Branching on symmetry in a 2-RDM bound: 11 electrons in 8 orbitals of the radical cation of dimethyl disulfide

C₂H₆S₂⁺, the radical cation of dimethyl disulfide (SMILES CSSC, with its heavy atoms numbered from the left). Bond lengths in Å: C1–S2 1.80; S2–S3 2.02. We keep 11 electrons in 8 localized ROHF/6-31G orbitals of the doublet, and freeze the other 38. Filled in the mean field: 1 = σ(S2–S3), 2 = σ(C1–S2), 3 = sp(S2), 4 = sp(S3), 5 = π(S2–S3). Half filled: 6 = π*(S2–S3). Empty: 7 = σ*(S2–S3), 8 = σ*(C1–S2).

H = Σ h_pq E_pq + ½ Σ (pq|rs)(E_pq E_rs − δ_qr E_ps), where E_pq = a_p†a_q + b_p†b_q, and a and b annihilate up and down electrons. Our bounds are for this finite model, defined by these rounded integrals, with h_pq = h_qp, (pq|rs) = (qp|rs) = (rs|pq) and all others zero. Repulsion integrals under 15 were replaced by their mean field. All energies are in millihartree.
h11 = −4659, h22 = −4292, h33 = −4330, h44 = −4026, h55 = −3967, h66 = −3790, h77 = −3844, h88 = −3337, h12 = −125, h13 = −251, h14 = −251, h17 = −153, h18 = 11, h23 = −224, h24 = −25, h27 = −12, h28 = 489, h34 = 12, h37 = −226, h38 = 82, h47 = 296, h56 = −189, h78 = −32
(11|11) = 521, (11|22) = 343, (11|33) = 368, (11|44) = 368, (11|55) = 382, (11|66) = 362, (11|77) = 434, (11|88) = 310, (22|22) = 586, (22|33) = 378, (22|44) = 214, (22|55) = 309, (22|66) = 307, (22|77) = 325, (22|88) = 514, (33|33) = 590, (33|44) = 201, (33|55) = 342, (33|66) = 345, (33|77) = 364, (33|88) = 357, (44|44) = 590, (44|55) = 342, (44|66) = 345, (44|77) = 364, (44|88) = 200, (55|55) = 361, (55|66) = 354, (55|77) = 352, (55|88) = 281, (66|66) = 354, (66|77) = 346, (66|88) = 281, (77|77) = 402, (77|88) = 296, (88|88) = 517
(12|12) = 17, (13|13) = 30, (14|14) = 30, (15|15) = 31, (17|17) = 110, (23|23) = 25, (26|26) = 15, (27|27) = 15, (28|28) = 126, (35|35) = 41, (36|36) = 47, (37|37) = 47, (38|38) = 38, (45|45) = 41, (46|46) = 47, (47|47) = 47, (56|56) = 126, (57|57) = 16, (67|67) = 18
(11|12) = 24, (11|13) = 40, (11|14) = 40, (11|27) = 21, (11|28) = −66, (11|37) = 51, (11|47) = −51, (22|17) = 84, (22|18) = −23, (22|23) = 39, (22|38) = −54, (22|47) = −35, (22|56) = 95, (33|17) = 111, (33|18) = 18, (33|27) = −15, (33|28) = −98, (33|37) = −21, (33|38) = 27, (33|47) = −39, (33|56) = 128, (33|78) = 26, (44|17) = −111, (44|28) = −16, (44|37) = 39, (44|47) = 21, (44|56) = −128, (55|13) = 18, (55|14) = 18, (55|28) = −53, (55|37) = 25, (55|47) = −25, (66|28) = −51, (66|37) = 18, (66|47) = −18, (77|13) = 17, (77|14) = 17, (77|28) = −60, (77|37) = 26, (77|47) = −26, (88|17) = 71, (88|18) = −19, (88|23) = 18, (88|28) = 59, (88|38) = −40, (88|47) = −30, (88|56) = 80
(12|27) = 15, (13|37) = 35, (14|47) = −35, (15|36) = 15, (15|46) = −15, (15|67) = 21, (17|28) = −30, (17|56) = 93, (23|38) = −28, (28|56) = −30, (35|36) = 44, (37|38) = 17, (37|56) = −16, (45|46) = −44, (47|56) = −16

We want a narrow window on the energy E of the lowest doublet. Does symmetry help more than further positivity conditions? The variational 2-RDM (two-electron reduced density matrix) lower bound, or bootstrap, is a semidefinite program. Its unknowns are the one- and two-body moments (expectation values), and it minimizes ⟨H⟩ under conditions that the true state meets. The moments that it finds, the minimizer, need not be those of any state. They can be taken real, and averaged over spin rotations and the changes of orbitals' signs that leave H unchanged. For an open shell, averaging over rotations makes the program smaller but the bound weaker. We start with the sum rules ⟨N⟩ = 11, ⟨E_pq N⟩ = 11⟨E_pq⟩ and ⟨S²⟩ = ¾, and with ⟨O†O⟩ ≥ 0 for every O that removes two electrons (the P condition), adds two (Q) or moves one (G). Our plan from the start is to branch on a symmetry. In the first step we compare that with some cheap conditions, and then we set a target for the gap. At each later step we try further conditions, going on to larger ones, up to a limit, if none gains much. We shortlist them by their results, and from that list keep the cheapest that meets the target, or else the cheapest that gains at least half as much as the best.

For orbital 1, say, α1 = a1†a1, β1 = b1†b1, α1′ = 1 − α1, n1 = E11, m1 = 2 − n1, q1 = n1 − 1, S1 is its spin, and z1, s1 and d1 project on zero, single and double occupation. A configuration lists the number of electrons in each orbital. The upper bound comes from a trial state, here the lowest doublet eigenvector, at −27994.376. Its main configurations, with their weights rounded down, are 22222100 94.2%, 12221210 2.6%, 20222102 0.76%, 02222120 0.57%, 22211210 0.46%, 22121210 0.45%. Numbers are computed in floating point unless they are called proved. Proved bounds are rounded outwards. Unproved energies and gains can be off by 1 in their last digit, as we round them so that they add up. Working uses the printed numbers, an expectation value given without working uses the unrounded moments, and a 0 may be a small number rounded.

Step 1. P, Q and G give −27998.554, which leaves a gap of 4.178. We show a few of the moments, rounded, in units of 10⁻⁴. We mostly pick ones that differ a lot from the trial state's, or that a test below depends on.
moment | meaning | trial state | minimizer
s6 | π*(S2–S3) singly occupied | 9622 | 9512
z2 | σ(C1–S2) empty | 82 | 97
m1n8 | holes in σ(S2–S3) times electrons in σ*(C1–S2) | 18 | 154
n7n8 | electrons in σ*(S2–S3) times electrons in σ*(C1–S2) | 25 | 275
S2·S6 | spin correlation of σ(C1–S2) and π*(S2–S3) | 0 | 49
E31 | an electron from σ(S2–S3) to sp(S2) | 140 | 177
E71E65 | electrons from σ(S2–S3) to σ*(S2–S3) and from π(S2–S3) to π*(S2–S3) | −2270 | −2391
Against the trial state, the minimizer changes the terms of H that move no electrons by +9.87. Among the others, it saves most on moving two electrons from σ(S2–S3) and π(S2–S3) to π*(S2–S3) and σ*(S2–S3) (−2.24), then an electron from σ(S2–S3) to sp(S2) (−1.29), then a pair from σ(S2–S3) to σ*(S2–S3) (−1.23).

To find the numbered tests, we scan thousands of simple inequalities at the minimizer, and pick a few that it breaks, favouring short ones with a large estimated gain. For contrast, we sometimes add one that it meets.

(1) The spin of π*(S2–S3) can couple to σ(C1–S2) only while that holds one electron, and S2·S6 is −¾ in a singlet and ¼ in a triplet. So S2·S6 ≤ ¼ s2.
⟨¼ s2 − S2·S6⟩ = ¼(24) − 49 = −43, which is impossible. The trial state gives 5.9.

Erdahl's T1 condition is ⟨O†O + OO†⟩ ≥ 0 for any sum O of products of three annihilators. The three-body terms cancel. T2 is like T1, but for products of a creator followed by two annihilators. T2′ extends T2 by letting each of its two squares add its own single annihilators, on any of the same orbitals, to O. Braces limit O to some orbitals. Three sets in braces give the orbitals for each of O's three factors. Doublet or quartet limits O to that spin.
A condition's cost is its number of Lagrange multipliers: one for an equation or inequality, and r(r + 1)/2 for each spin block with r rows, which makes 6304 for P, Q and G. Its least eigenvalue is that of its matrix at the current minimizer, in the moments' units, with a row for each distinct product of operators. Its gain is the rise in the bound when we add it and solve again.
To search for good orbitals for a type of condition, we estimate the gains of many choices, solve with up to three of the most promising, and list the best. Other candidates may just take the orbitals of a numbered test. In all we solve with 8 conditions, and list 5.
condition | cost | least eigenvalue | gain
(1) for every choice of orbitals | 56 | – | 0.148
quartet T2 on {2,3,7,8} | 300 | −33 | 0.471
T2′ on {2,6,7,8}†{2,8}{7,8} | 744 | −46 | 0.511
T2 on {2,3,6,7,8}†{2,8}{7,8} | 750 | −46 | 0.526
T1 on {1,2,3,6,8} | 875 | −35 | 0.535

Now consider symmetry. Every term of H changes the number of electrons in {5,6} by an even amount, so an eigenstate can be taken to have a definite parity there, which is that of the number of singly occupied orbitals.
{5,6} is odd in the trial state, which requires −1 + s5 + s6 = 0. The minimizer has ⟨−1 + s5 + s6⟩ = −10000 + 387 + 9512 = −101, which shows that it mixes in the other parity.

We can ask that a few orbitals have a positive reduced density matrix, with only the electron numbers and spins that the other orbitals can complete. Its higher moments are new unknowns, shared with any other condition on those orbitals.
We can add the density matrix of such a set with both parities, or branch: solve once with only its even states and once with only its odd ones, and take the lower of the two bounds.
orbitals | both parities | even | odd | gain
{5,6} | −27998.554 | −27913.113 | −27997.763 | 0.791
As planned, we branch on {5,6}, which gains more than the best of the conditions above, though we put a low cap on their cost. Adding all of T1 instead would gain 1.383 at a cost of 15792. The even branch is already above the trial state, so only the odd one needs more work, and its gap is 3.387. We set a target of 0.4. From now on, a density matrix keeps only the states that can occur in that branch.

Step 2.
moment | meaning | trial state | minimizer
n7n8 | electrons in σ*(S2–S3) times electrons in σ*(C1–S2) | 25 | 285
S2·S6 | spin correlation of σ(C1–S2) and π*(S2–S3) | 0 | 48
S2·S7 | spin correlation of σ(C1–S2) and σ*(S2–S3) | 0 | 11
S6·S8 | spin correlation of π*(S2–S3) and σ*(C1–S2) | 0 | −64
E71E65 | electrons from σ(S2–S3) to σ*(S2–S3) and from π(S2–S3) to π*(S2–S3) | −2270 | −2378

The negative eigenvalues of the whole T1 matrix, over spin orbitals, add up to −679 in those units, with most weight on products of the orbitals 128 (15%), 268 (11%), 258 (9%) and 577 (8%). Those of T2 add up to −4692, led by 7†28 (6%), 6†28 (4%), 7†18 (4%) and 8†68 (3%).

(2) While σ(C1–S2) holds one electron, the other orbitals have spin 0 or 1, to make ½ in all. Then S2·S = ½(S² + S2² − (S − S2)²) is ¾ or −¼. So S2·S ≤ ¾ s2.
⟨S2·S⟩ = ⟨¾ s2 + S1·S2 + S2·S3 + S2·S4 + S2·S5 + S2·S6 + S2·S7 + S2·S8⟩ = ¾(19) + (−3) + (−6) + (−2) + (−1) + 48 + 11 + (−10) ≈ 51
⟨¾ s2 − S2·S⟩ = ¾(19) − 51 ≈ −37, which is impossible. The trial state gives 17.8. Mixing in 37/54.8 ≈ 68% of the trial state would repair it, so alone it can close at most that much of the gap.

(3) An odd number of electrons in π*(S2–S3) leaves a net spin. With Y = q6 and T = 2 S2 − S6, Y + 2Tz is odd, so its square is at least 1, and averaging over rotations gives 3Y² + 4T² ≥ 3.
⟨Y²⟩ = ⟨1 − s6⟩ = 10000 − 9580 = 420
⟨T²⟩ = ⟨3 s2 + ¾ s6 − 4 S2·S6⟩ = 3(19) + ¾(9580) − 4(48) = 7050
⟨3Y² + 4T² − 3⟩ = 3(420) + 4(7050) − 30000 = −540, which is impossible. The trial state gives 286.

A density matrix has a row for each allowed state. Higher moments are chosen to make the least eigenvalue as large as possible, even where kept conditions share them.
We solve with 14 conditions, and list 9.
condition | cost | least eigenvalue | gain
(2) alone | 1 | – | 0.058
(2) for every choice of orbitals | 8 | – | 0.059
density matrix of {2,6} | 15 | −22 | 0.118
quartet T2 on {2,3,7,8} | 300 | −27 | 0.316
T2′ on {2,6,8} | 606 | −59 | 0.145
density matrix of {2,6,7,8} | 682 | −1.8 | 0.604
T2′ on {2,3,6,8}†{2,6}{6,8} | 744 | −58 | 0.144
quartet T2 on {2,3,7,8}†{1,3,7,8}{2,3,7,8} | 820 | −40 | 0.597
T1 on {1,2,3,6,8} | 875 | −37 | 0.470
We keep quartet T2 on {2,3,7,8}, and the gap falls to 3.071.

Step 3.
moment | meaning | trial state | minimizer
z2 | σ(C1–S2) empty | 82 | 91
n7n8 | electrons in σ*(S2–S3) times electrons in σ*(C1–S2) | 25 | 247
S2·S6 | spin correlation of σ(C1–S2) and π*(S2–S3) | 0 | 49
S6·S8 | spin correlation of π*(S2–S3) and σ*(C1–S2) | 0 | −58
E71E65 | electrons from σ(S2–S3) to σ*(S2–S3) and from π(S2–S3) to π*(S2–S3) | −2270 | −2381

The negative eigenvalues of T1 add up to −511, led by 268 (16%), 128 (11%), 577 (10%) and 278 (7%). Those of T2 add up to −3878, led by 6†28 (4%), 8†68 (3%), 7†28 (3%) and 2†26 (3%).

(4) W = S1·S2 − 3 S2·S6 vanishes unless σ(C1–S2) has an unpaired electron. If only orbital 1 has one too, W ≥ −¾, and if only 6 has, W ≥ −¾. If both have, W is −½ in the quartet and ½ ± ½√13 in the doublets. So, rounding down, W ≥ −(11/8) s2.
⟨(11/8) s2 + S1·S2 − 3 S2·S6⟩ = (11/8)(26) + (−5) − 3(49) ≈ −116, which is impossible. The trial state gives 32. So alone it can close at most 116/148 ≈ 78% of the gap.

We solve with 24 conditions, and list 12. From a long list like this one we also drop some at random, but never the best of all.
condition | cost | least eigenvalue | gain
(4) alone | 1 | – | 0.098
T2′ on {2,7}†{2}{6,7,8} | 231 | −53 | 0.185
quartet T2 on {1,2,3,8} | 300 | −9.8 | 0.127
(4) for every choice of orbitals | 336 | – | 0.148
density matrix of {2,6,7,8} | 682 | −1.7 | 0.419
quartet T2 on {2,3,7,8}†{1,3,7,8}{2,3,7,8} | 820 | −18 | 0.281
T1 on {1,2,3,7,8} | 875 | −22 | 0.428
quartet T2 on {1,2,3,7,8} | 1275 | −20 | 0.493
T2′ on {2,3,7,8}†{6,8}{2,5,7} | 2130 | −56 | 0.213
T1 on {1,2,3,6,7,8} | 2695 | −40 | 0.499
quartet T2 on {1,2,3,4,7,8} | 4095 | −27 | 0.682
T2 on {1,2,3,6,7,8}†{1,2,3}{2,6,8} | 6429 | −57 | 0.482
We keep the density matrix of {2,6,7,8}, and the gap falls to 2.652.

Step 4.
moment | meaning | trial state | minimizer
n7 | electrons in σ*(S2–S3) | 583 | 667
m2n8 | holes in σ(C1–S2) times electrons in σ*(C1–S2) | 351 | 377
S6·S7 | spin correlation of π*(S2–S3) and σ*(S2–S3) | 1 | −21
E32² | a pair from σ(C1–S2) to sp(S2) | 50 | 75
E71E65 | electrons from σ(S2–S3) to σ*(S2–S3) and from π(S2–S3) to π*(S2–S3) | −2270 | −2370
Against the trial state, the minimizer changes the terms of H that move no electrons by +7.02. Among the others, it saves most on moving two electrons from σ(S2–S3) and π(S2–S3) to π*(S2–S3) and σ*(S2–S3) (−1.85), then a pair from σ(S2–S3) to σ*(S2–S3) (−1.49), then an electron from σ(S2–S3) to sp(S2) (−0.82).

The negative eigenvalues of T1 add up to −225, led by 577 (16%), 128 (10%), 238 (10%) and 377 (8%). Those of T2 add up to −1981, led by 1†57 (3%), 7†28 (2%), 1†17 (2%) and 3†37 (2%).

(5) This tests the amplitude for moving a pair from σ(C1–S2) to sp(S2) with the T1 operators u = a2b2a8, v = a2a8b8, w = a3b3a8 and x = a1b2a8, writing (u,v) for ⟨u†v + vu†⟩.
(u,u) = ⟨α2β2α8 + α2′β2′α8′⟩ = ⟨½ n8 + z2 − ½ m2n8⟩ = ½(227) + 87 − ½(377) = 12
(v,v) = ⟨α2α8β8 + α2′α8′β8′⟩ = ⟨½ m2 + d8 − ½ m2n8⟩ = ½(204) + 100 − ½(377) = 13.5
(w,w) = ⟨α3β3α8 + α3′β3′α8′⟩ = ⟨½ n8 + z3 − ½ m3n8⟩ = ½(227) + 34 − ½(82) = 106.5
(x,x) = ⟨α1β2α8 + α1′β2′α8′⟩ = ⟨½ n8 + ¼ m1m2 − ¼ m1n8 − ¼ m2n8 − ⅓ S1·S2 + ⅓ S1·S8 − ⅓ S2·S8⟩ = ½(227) + ¼(70) − ¼(86) − ¼(377) − ⅓(9) + ⅓(−11) − ⅓(−13) ≈ 12.9
(u,v) = ⟨b8†b2α2′ − b8†b2α8⟩ = ⟨−½ E82n8 + ½ E82m2⟩ = −½(−27) + ½(−19) = 4
(u,w) = ⟨a3†b3†b2a2⟩ = ⟨½ E32²⟩ = ½(75) = 37.5
(u,x) = ⟨−a2†a1β2′ + a2†a1α8⟩ = ⟨−½ m2E21 + ⅙ E21n8 − ⅙ E81E28⟩ = −½(9) + ⅙(26) − ⅙(−11) ≈ 1.7
(v,w) = ⟨−a2†b8†b3a3⟩ = ⟨−½ E23E83⟩ = −½(9) = −4.5
(v,x) = ⟨−a2†b8†b2a1⟩ = ⟨⅙ E81m2 − ⅓ E82E21⟩ = ⅙(−15) − ⅓(1) ≈ −2.8
(w,x) = ⟨a3†b3†b2a1⟩ = ⟨½ E31E32⟩ = ½(−10) = −5
For O = 5u − 2v − 2w − x, (O,O) = 25(12) + 4(13.5) + 4(106.5) + 12.9 − 20(4) − 20(37.5) − 10(1.7) + 8(−4.5) + 4(−2.8) + 4(−5) ≈ −121, which is impossible. The trial state gives 154.

We solve with 11 conditions, and list 9.
condition | cost | least eigenvalue | gain
(5) with any coefficients | 10 | −3.9 | 0.024
T1 on {8}{1,2,3}{2,3,8} | 72 | −11 | 0.086
T1 on {1,2,3,4,7,8} | 2695 | −20 | 0.292
T2′ on {1,2,3,8} | 2928 | −15 | 0.181
quartet T2 on {1,2,3,4,7,8} | 4095 | −15 | 0.480
T2 on {1,2,3,4,7,8}†{2,3,8}{1,2,3,7,8} | 9486 | −23 | 0.562
T2′ on {1,2,3,7,8} | 10455 | −34 | 0.790
quartet T2 on {1,2,3,6,7,8}†{1,3,4,5,6,7,8}{2,3,4,5,6,7,8} | 14196 | −15 | 0.542
all of T1 | 15792 | −25 | 0.434
We keep quartet T2 on {1,2,3,4,7,8}, and the gap falls to 2.172.

Step 5. The unit is now 10⁻⁵.
moment | meaning | trial state | minimizer
S1·S6 | spin correlation of σ(S2–S3) and π*(S2–S3) | 3 | 198
S3·S5 | spin correlation of sp(S2) and π(S2–S3) | 2 | −190
S6·S7 | spin correlation of π*(S2–S3) and σ*(S2–S3) | 8 | −189
E71² | a pair from σ(S2–S3) to σ*(S2–S3) | −14932 | −16150
E71E65 | electrons from σ(S2–S3) to σ*(S2–S3) and from π(S2–S3) to π*(S2–S3) | −22700 | −23719

The negative eigenvalues of T1 add up to −1597, led by 577 (21%), 258 (11%), 167 (7%) and 377 (7%). Those of T2 add up to −12500, led by 1†57 (5%), 3†35 (3%), 3†36 (3%) and 3†37 (2%).

(6) Let T = S3 + S8, the spin of sp(S2) and σ*(C1–S2), and R = S − T. They must couple to spin ½, so T·S = ½(S² + T² − R²) is 0 if T² = 0, and otherwise has these ranges: T² = ¾, −¼ to ¾; T² = 2, −½ to 1. So T² + 3 T·S ≥ 0.
⟨T²⟩ = ⟨¾ s3 + ¾ s8 + 2 S3·S8⟩ = ¾(678) + ¾(291) + 2(−3) ≈ 721
⟨T·R⟩ = ⟨S1·S3 + S2·S3 + S3·S4 + S3·S5 + S3·S6 + S3·S7 + S1·S8 + S2·S8 + S4·S8 + S5·S8 + S6·S8 + S7·S8⟩ = −8 + (−23) + 2 + (−190) + (−73) + (−397) + 10 + (−120) + 4 + (−114) + (−23) + 4 = −928
With T·S = T² + T·R, ⟨T² + 3 T·S⟩ = ⟨4 T² + 3 T·R⟩ = 4(721) + 3(−928) = 100, so it holds. The trial state gives 577.

condition | cost | least eigenvalue | gain
(6) for every choice of orbitals | 28 | – | 0.000
quartet T2 on {1,2,3,4,7,8}†{1,4,5,6,7}{3,4,5,6,7} | 4095 | −117 | 0.093
T2′ on {1,2,3,7,8} | 10455 | −131 | 0.367
all of T1 | 15792 | −246 | 0.336
T2′ on {1,3,4,5,6,7} | 30201 | −373 | 0.602
T2′ on {1,3,4,5,6,7,8}†{1,3,4,5,7}{1,3,4,5,6,7} | 39235 | −367 | 0.646
We keep T2′ on {1,2,3,7,8}, and the gap falls to 1.805.

Step 6. The unit is now 10⁻⁴.
moment | meaning | trial state | minimizer
n7 | electrons in σ*(S2–S3) | 583 | 648
S1·S6 | spin correlation of σ(S2–S3) and π*(S2–S3) | 0 | 17
S6·S7 | spin correlation of π*(S2–S3) and σ*(S2–S3) | 1 | −15
E71² | a pair from σ(S2–S3) to σ*(S2–S3) | −1493 | −1608
E71E65 | electrons from σ(S2–S3) to σ*(S2–S3) and from π(S2–S3) to π*(S2–S3) | −2270 | −2369

The negative eigenvalues of T1 add up to −72, led by 577 (33%), 178 (13%), 167 (12%) and 667 (12%). Those of T2 add up to −827, led by 1†57 (6%), 6†57 (3%), 3†35 (3%) and 3†36 (3%).

(7) The spin of sp(S2) can't pair fully with π(S2–S3) and σ*(S2–S3) at once. They have spin j ≤ 1, and its product with a spin ½ is at least −(j + 1)/2. So S3·(S5 + S7) ≥ −s3.
⟨s3 + S3·S5 + S3·S7⟩ = 66 + (−15) + (−40) = 11, so it holds. The trial state gives 22.8.

condition | cost | least eigenvalue | gain
T2′ on {1,4,5,6,7} | 10455 | −19 | 0.140
all of T1 | 15792 | −18 | 0.090
quartet T2 | 25200 | −12 | 0.241
T2′ on {1,3,4,5,6,7,8}†{1,3,4,5,7}{1,3,4,5,6,7} | 39235 | −33 | 0.594
We keep T2′ on {1,3,4,5,6,7,8}†{1,3,4,5,7}{1,3,4,5,6,7}, and the gap falls to 1.211.

We stop here, at our limit of six steps.

The bound falls short of the target. Without branching, the same additions and the density matrix of {5,6} with both parities would leave 1.348. For comparison, the odd branch would leave 2.382 with all of T1 at a cost of 15792, or 0.188 with all of T2′ at a cost of 164856.

For the member of the multiplet with Sz = S, which S₊ annihilates, instead of the average over rotations, P, Q and G alone would cost 18200 and leave an energy gap of 2.953.

For the conditions that we kept, the Lagrange multipliers write H as a constant plus terms with nonnegative expectation values (a sum-of-squares certificate, too long to print). Rounding them and the trial state, checking in exact arithmetic and rounding the result outwards proves that the even branch is at least −27913.113, and that −27995.587 ≤ E ≤ −27994.376.
Evaluating the certificate in the trial state shows where the remaining gap is, rounded so as to add up: 0.008 in P, 0.125 in Q, 0.529 in G, 0.020 in the density matrix of {2,6,7,8}, 0.061 in quartet T2 on {1,2,3,4,7,8}, 0.124 in T2′ on {1,2,3,7,8} and 0.344 in T2′ on {1,3,4,5,6,7,8}†{1,3,4,5,7}{1,3,4,5,6,7}. The other conditions have under 0.001 each.